A Delsarte–Yudin test of the axes through an eigenspace embedding of the point graph of a generalized quadrangle of order (3, 5) as a ground state of 1/(r² + 1) on ℝP¹⁷

N = 64 undirected axes in ℝ¹⁸ act as classical particles. Two at an angle θ have the distance r = sin θ. The energy E sums 1/(r² + 1) over all 2016 pairs, and E₀ is its minimum. The candidate is the axes through the vertices of the point graph of a generalized quadrangle of order (3, 5), which is distance-regular with intersection array {18, 15; 1, 6}, projected on the eigenspace −6 of its adjacency matrix and normalized.

Bounds are rounded outwards (lower ones down, upper ones up). Unlike other decimals, differences from a bound (also as percentages) use its printed value.

A vertex has 18, 45 others at graph distances 1, 2. The eigenvalue equation for the inner products t_i at distance i reads 18t₁ = −6, 1 + 2t₁ + 15t₂ = −6t₁, so they are −1/3, 1/9. Their squares sum to 32/9 over all vertices, which confirms the dimension 64/(32/9) = 18. For axes these inner products are squared.

With t = cos²θ, a pair has f(t) = 1/(2 − t). The zonal polynomials of ℝP¹⁷ are P₁ = (18t − 1)/17, P₂ = (440t² − 120t + 3)/323, P₃ = (4576t³ − 2640t² + 330t − 5)/2261, … Decimals are calculated from unrounded values, and then rounded.
t | partners n | f | P₁ | P₂ | P₃
1/81 | 45 | 81/161 | −7/153 | 10403/2119203 | −0.00058368
1/9 | 18 | 9/17 | 1/17 | −397/26163 | 3901/1648269
So E/N = ½ Σ n f = 88047/5474. The candidate's structure factors S_k = 1 + Σ n P_k are S₁ = 0, S₂ = 223168/235467, S₃ = 1.0163, so it's a 1-design. Any configuration's S_k are sums of squares, and for h = Σ c_k P_k,
2E/N = 64c₀ − h(1) + Σ n (f − h) + Σ_(k≥1) c_k S_k.
A bound needs h ≤ f and c₁, c₂, … ≥ 0.

Interpolating f at its own 1/81, 1/81, 1/9, 1/9 gives Newton coefficients 81/161, 6561/25921, 59049/440657, 0.070942332, and h = 0.51506025 + 0.27386694 P₁ + 0.12134252 P₂ + 0.035052582 P₃. It proves E₀/N ≥ 16.00926, and misses the candidate by (c₂S₂ + c₃S₃)/2 ≈ 0.0753.

With S₁ = 0 the 63 partners have the mean t = 23/567, so Jensen's inequality suggests a tangent nearby. At t = 1/20, f = 20/39 and f′ = 400/1521, so the tangent is h = 7040/13689 + (3400/13689) P₁. The slack f − h = (400/1521)(t − 1/20)²/(2 − t) is nonnegative on [0, 1). Hence E₀/N ≥ (64c₀ − h(1))/2 = (64 × 7040/13689 − 1160/1521)/2, and
16.07568 ≤ E₀/N ≤ 16.08459.

These bounds differ by 0.00891, which is 6.4% of the 0.140 saved over random positions. Of the slack, 47.4% comes from t = 1/81 and 52.6% from t = 1/9. The candidate is not a ground state: numerical descent reaches a verified E/N ≤ 16.07719, which is below the candidate's E/N by 0.00739, or 83% of the gap. So 16.07568 ≤ E₀/N ≤ 16.07719.